Order of two Bloch levels at L in a face-centred cubic lattice with space group Fd3̄m

A particle in the infinite continuum has H = −∇² + V, with

V = 4 C₁ − C₂
C₁ = sin(x + y) sin z + cos(x − y) cos z
C₂ = cos 4x + cos 4y + cos 4z

Lengths are in units of a/2π and energies of (2πħ/a)²/2m, for a cube of side a. Reciprocal vectors G = (h, j, l) have integer entries that are all even or all odd, and |G|² = h² + j² + l².

At Bloch vector k = (1/2, 1/2, 1/2), sector A is even under (x, y, z) → (z, y, x) and (−x, −z, −y). Sector B is even under (z, y, x), and odd under (−x, −z, −y). Bound their lowest levels, E_A and E_B, and Δ = E_B − E_A. “+ cyclic” adds the two images, under x → y → z → x, of all the terms before it in its sum.

Bounds are rounded outwards (lower ones down, upper ones up). Percentages, and bounds on Δ for this V, come from the printed numbers.

Term by term V ≥ −(4×2 + 1×3) = −11, and subdividing the cell proves V ≥ v = −7.01.

Sector A has symmetrized waves of kinetic energy 0.75, 2.75, 4.75, …, of which twelve are needed.

function | kinetic energy t | mean square
f₁ = cos(x/2 + y/2 + z/2) | 0.75 | 1/2
f₂ = cos(3x/2 − y/2 − z/2) + cyclic | 2.75 | 3/2
f₃ = cos(3x/2 + 3y/2 − z/2) + cyclic | 4.75 | 3/2
f₄ = cos(5x/2 + y/2 + z/2) + cyclic | 6.75 | 3/2
f₅ = cos(3x/2 + 3y/2 + 3z/2) | 6.75 | 1/2
f₆ = cos(5x/2 − 3y/2 + z/2) + cos(5x/2 + y/2 − 3z/2) + cyclic | 8.75 | 3
f₇ = cos(5x/2 − 3y/2 − 3z/2) + cyclic | 10.75 | 3/2
f₈ = cos(7x/2 − y/2 − z/2) + cyclic | 12.75 | 3/2
f₉ = cos(7x/2 + 3y/2 − z/2) + cos(7x/2 − y/2 + 3z/2) + cyclic | 14.75 | 3
f₁₀ = cos(9x/2 + y/2 + z/2) + cyclic | 20.75 | 3/2
f₁₁ = cos(9x/2 − 3y/2 + z/2) + cos(9x/2 + y/2 − 3z/2) + cyclic | 22.75 | 3
f₁₂ = cos(11x/2 − y/2 − z/2) + cyclic | 30.75 | 3/2

C₁f₁ = −(1/4) f₁ + (1/4) f₂ + (1/4) f₃ − (1/4) f₅
C₂f₁ = (1/2) f₈ + (1/2) f₁₀
Vf₁ = −f₁ + f₂ + f₃ − f₅ − 0.5 f₈ − 0.5 f₁₀
C₁f₂ = (3/4) f₁ + (1/2) f₂ − (1/4) f₃ − (1/4) f₄ + (1/4) f₆ + (1/4) f₇
C₂f₂ = (1/2) f₄ + (1/2) f₉ + (1/2) f₁₁ + (1/2) f₁₂
Vf₂ = 3 f₁ + 2 f₂ − f₃ − 1.5 f₄ + f₆ + f₇ − 0.5 f₉ − 0.5 f₁₁ − 0.5 f₁₂

So f₁ has energy θ = 0.75 − 1 = −0.25, and squared couplings (after normalization) w₂ = 1²×3 = 3, w₃ = 1²×3 = 3, w₅ = 1² = 1, w₈ = 0.5²×3 = 0.75 and w₁₀ = 0.5²×3 = 0.75. Orthogonal to f₁ and f₂, H ≥ t + v ≥ 4.75 − 7.01 = −2.26. So E = −3.81 is a lower bound if the Schur complement of H − E on f₁ and f₂ is nonnegative. Each other function lowers that by at most the product of its couplings over t + v − E, which leaves 1/2 × [[a, b], [b, c]], with
a = 3.56 − 3/1.55 − 1/3.55 − 0.75/9.55 − 0.75/17.55 ≥ 1.221
c = 25.68 − 3/1.55 − 6.75/3.55 − 6/5.55 − 3/7.55 − 1.5/11.55 − 1.5/19.55 − 0.75/27.55 ≥ 20.13
|b| = |3 + 3/1.55| ≤ 4.936
As a > 0 and ac ≥ b², E_A ≥ −3.81. From above, f₁ + u f₂ has energy (−0.25 + 6 u + 14.25 u²)/(1 + 3 u²), and u = −0.18 gives E_A ≤ −0.79.

Sector B starts at t = 0.75, 2.75, 4.75, …, of which twelve are needed.

function | t | mean square
g₁ = sin(x/2 + y/2 + z/2) | 0.75 | 1/2
g₂ = sin(3x/2 − y/2 − z/2) + cyclic | 2.75 | 3/2
g₃ = sin(3x/2 + 3y/2 − z/2) + cyclic | 4.75 | 3/2
g₄ = sin(5x/2 + y/2 + z/2) + cyclic | 6.75 | 3/2
g₅ = sin(3x/2 + 3y/2 + 3z/2) | 6.75 | 1/2
g₆ = sin(5x/2 − 3y/2 + z/2) + sin(5x/2 + y/2 − 3z/2) + cyclic | 8.75 | 3
g₇ = sin(5x/2 − 3y/2 − 3z/2) + cyclic | 10.75 | 3/2
g₈ = sin(7x/2 − y/2 − z/2) + cyclic | 12.75 | 3/2
g₉ = sin(7x/2 + 3y/2 − z/2) + sin(7x/2 − y/2 + 3z/2) + cyclic | 14.75 | 3
g₁₀ = sin(9x/2 + y/2 + z/2) + cyclic | 20.75 | 3/2
g₁₁ = sin(9x/2 − 3y/2 + z/2) + sin(9x/2 + y/2 − 3z/2) + cyclic | 22.75 | 3
g₁₂ = sin(11x/2 − y/2 − z/2) + cyclic | 30.75 | 3/2

C₁g₁ = (1/4) g₁ + (1/4) g₂ + (1/4) g₃ − (1/4) g₅
C₂g₁ = −(1/2) g₈ + (1/2) g₁₀
Vg₁ = g₁ + g₂ + g₃ − g₅ + 0.5 g₈ − 0.5 g₁₀
C₁g₂ = (3/4) g₁ − (1/2) g₂ + (1/4) g₃ − (1/4) g₄ + (1/4) g₆ + (1/4) g₇
C₂g₂ = −(1/2) g₄ + (1/2) g₉ − (1/2) g₁₁ + (1/2) g₁₂
Vg₂ = 3 g₁ − 2 g₂ + g₃ − 0.5 g₄ + g₆ + g₇ − 0.5 g₉ + 0.5 g₁₁ − 0.5 g₁₂

Here θ = 0.75 + 1 = 1.75, and w₂ = 1²×3 = 3, w₃ = 1²×3 = 3, w₅ = 1² = 1, w₈ = 0.5²×3 = 0.75 and w₁₀ = 0.5²×3 = 0.75. Keeping g₁ and g₂, with E = −3.01 below 4.75 − 7.01:
a = 4.76 − 3/0.75 − 1/2.75 − 0.75/8.75 − 0.75/16.75 ≥ 0.265
c = 11.28 − 3/0.75 − 0.75/2.75 − 6/4.75 − 3/6.75 − 1.5/10.75 − 1.5/18.75 − 0.75/26.75 ≥ 5.052
|b| = |3 − 3/0.75| ≤ 1
As a > 0 and ac ≥ b², E_B ≥ −3.01. From above, g₁ + u g₂ has energy (1.75 + 6 u + 2.25 u²)/(1 + 3 u²), and u = −0.77 gives E_B ≤ −0.55.

So far −2.22 ≤ Δ ≤ 3.26, which leaves the order open. Now let P project on a sector's n functions of least kinetic energy, listed above or not. Ritz's upper bound ignores the rest. Schur's lower bound keeps the couplings to them, but lowers V to −7.01 among them. Aronszajn's lowers W = V + 7.01 ≥ 0 to WP(PWP)⁻¹PW, and also bounds the second level, which Temple's inequality needs.

sector | n | Ritz (upper) | Schur | Aronszajn | Temple | (upper − best lower)/splitting | time
A | 1 | −0.25 | −5.12 | −4.50 | no bound | 577% | 25 ms
A | 3 | −1.41 | −2.14 | −2.05 | −4.76 | 87% | 18 ms
A | 7 | −1.56 | −1.74 | −1.71 | −1.95 | 20% | 20 ms
A | 16 | −1.658 | −1.672 | −1.671 | −1.719 | 1.8% | 22 ms
A | 39 | −1.66840 | −1.66855 | −1.66855 | −1.66977 | 0.020% | 40 ms
A | 86 | −1.66852391 | −1.66852441 | −1.66852440 | −1.66853295 | 6.7×10⁻⁵% | 0.1 s
B | 1 | 1.75 | −4.85 | −4.39 | no bound | 834% | 16 ms
B | 3 | −0.56 | −1.66 | −1.45 | no bound | 121% | 10 ms
B | 7 | −0.85 | −0.98 | −0.97 | −1.58 | 16% | 15 ms
B | 16 | −0.906 | −0.941 | −0.939 | −1.213 | 4.5% | 17 ms
B | 39 | −0.93215 | −0.93249 | −0.93248 | −0.93868 | 0.045% | 39 ms
B | 86 | −0.93243588 | −0.93243675 | −0.93243674 | −0.93247128 | 0.00012% | 75 ms

Hence 0.73608717 ≤ Δ ≤ 0.73608852, and A is lower. Among all the levels at this k (uncertified), E_A is band 1 and E_B is band 2.

First-order perturbation theory gives Δ = 2. Second order gives −0.25 − 3/2 − 3/4 − 1/6 − 0.75/12 − 0.75/20 ≈ −2.7667 for A, which is provably too low, by about 149% of |Δ|. For B it gives 1.75 − 3/2 − 3/4 − 1/6 − 0.75/12 − 0.75/20 ≈ −0.7667, which is provably too high, by about 23% of |Δ|.

By Hellmann–Feynman, ⟨C⟩ is a level's slope in that term's amplitude. The means in the converged states are uncertified, and the last column is proved.

term | mean in f₁ | in state A | in g₁ | in state B | Δ without the term
C₁ | −1/4 | −0.76 | 1/4 | −0.77 | [−0.000001, 0.000001]
C₂ | 0 | 0.16 | 0 | 0.14 | [0.685, 0.686]